An acceptor in a spherical valence band in an exchange field

The Luttinger parameters are γ₁ = 1 and γ₂ = γ₃ = 0.25. With spin-3/2 matrices J, in effective atomic units, H = 0.8125p² − 0.25(p·J)² − 0.2J_z − 1/r. Enclose E, the lowest level with F_z = L_z + J_z = 3/2 and odd parity, in the 3D continuum.

Bounds are rounded outwards (lower ones down, upper ones up). Gaps and percentages come from the printed numbers.

The bands' inverse masses are 0.5 and 1.5. At p = 0 the states J_z = 3/2, 1/2, −1/2, −3/2 have energies −0.3, −0.1, 0.1 and 0.3, so the lowest edge is E₀ = −0.3. The kinetic energy is ½p·Gp for a 12×12 matrix G, whose symmetric choice has eigenvalues 0 (×4), 1.25 (×6) and 2.25 (×2). The momenta commute, so ½iε_abc J_c can be added to G_ab for free, which makes them 0.5 (×10) and 3.5 (×2).

The kinetic energy is at least 0.25p², and the sector's lowest Coulomb level has n = 2, so E ≥ −1/(2·0.5·2²) − 0.3 ≥ −0.5500. From above, the trial function r e^(−λr) with nℓ, m, spin = 2p, 0, 3/2 has ⟨H⟩ = 0.4λ² − 0.5λ − 0.3, and λ = 0.62 gives E ≤ −0.4562.

To prove E ≥ ε, show that H − ε has no negative eigenvalue. For a share t of the kinetic energy, write H − ε = [t(p² + λ²)/2 − 1/r] + W. The bracket is diagonal in the Sturmians, which are Coulomb functions with the common exponent λ and ⟨1/r⟩ = 1. Its entries are tλn − 1, with n = radial nodes + ℓ + 1, so only the first few are negative. W is a sum of squares ‖Xψ‖². Projecting each Xψ on a few Sturmians can only lower it, and leaves a finite matrix (Bazley–Fox).

Now every square is projected on n ≤ N + 1 and ℓ ≤ max ℓ + 1. The upper bound is Rayleigh–Ritz's on n ≤ N, with its own λ, and both are checked in interval arithmetic.
N | max ℓ | functions | λ | t | lower | upper | gap/binding | seconds, given λ
2 | 1 | 2 | 0.9 | 0.49 | −0.509 | −0.469 | 0.20 | 0.1
3 | 2 | 4 | 0.9 | 0.49 | −0.4987 | −0.473 | 0.13 | 0.2
4 | 3 | 10 | 0.9 | 0.48 | −0.49719 | −0.4950 | 0.011 | 0.2
6 | 5 | 26 | 0.9 | 0.48 | −0.49663 | −0.49637 | 0.0013 | 0.2
8 | 6 | 46 | 0.9 | 0.48 | −0.496538 | −0.496484 | 2.7e-4 | 0.2
11 | 7 | 92 | 0.9 | 0.48 | −0.4965106 | −0.4964987 | 6.1e-5 | 0.2
15 | 8 | 148 | 0.9 | 0.48 | −0.4965036 | −0.49650087 | 1.4e-5 | 0.3
21 | 9 | 280 | 0.9 | 0.48 | −0.49650166 | −0.49650110 | 2.8e-6 | 0.6
29 | 11 | 496 | 0.9 | 0.48 | −0.49650124 | −0.49650111 | 6.6e-7 | 2
The binding energy obeys 0.19650111 ≤ E₀ − E ≤ 0.19650124, and relative gaps use its lower end. The earlier lower bound falls short of the best upper one by 27% (heaviest mass).

At N = 15 and ε = −0.4965036, W = ½p·(G − 0.48)p + diag(0.0021036, 0.2021036, 0.4021036, 0.6021036).

Keeping only the lowest angular momenta, at N = 15 and the same λ, with t searched afresh:
max ℓ | its weight in ψ at N = 29 (uncertified) | lower | upper
1 | 0.9557 | −0.5060 | −0.473
3 | 0.0441 | −0.496556 | −0.49637
5 | 2.0e-4 | −0.4965037 | −0.49650063

The best Ritz function's moments (uncertified), with the first trial's in brackets, are ⟨1/r⟩ ≈ 0.423 (0.310), ⟨r⟩ ≈ 3.03 (4.03), ⟨p²⟩ ≈ 0.758 (0.384), ⟨J_z⟩ ≈ 1.43 (1.50) and ⟨J_z²⟩ ≈ 2.12 (2.25).

Varying the coefficient of −J_z:
coefficient of −J_z | E₀ | binding at least | at most
0 | 0 | 0.23403 | 0.23404
0.1 | −0.15 | 0.20697 | 0.20698
0.2 | −0.3 | 0.19650 | 0.19651
0.4 | −0.6 | 0.18700 | 0.18702
0.8 | −1.2 | 0.17954 | 0.17955

The sector's lowest level of H + gJ_z is concave in g, and its slope is the mean ⟨J_z⟩. So the chords between lower bounds at ±g and E ≤ −0.49650111 enclose that mean.
g | lower at g | lower at −g | mean ≥ | ≤
0.06 | −0.41186691 | −0.58271882 | 1.410 | 1.437
0.006 | −0.48795157 | −0.50506617 | 1.4249 | 1.4276
0.0006 | −0.49564558 | −0.49735706 | 1.42588 | 1.42659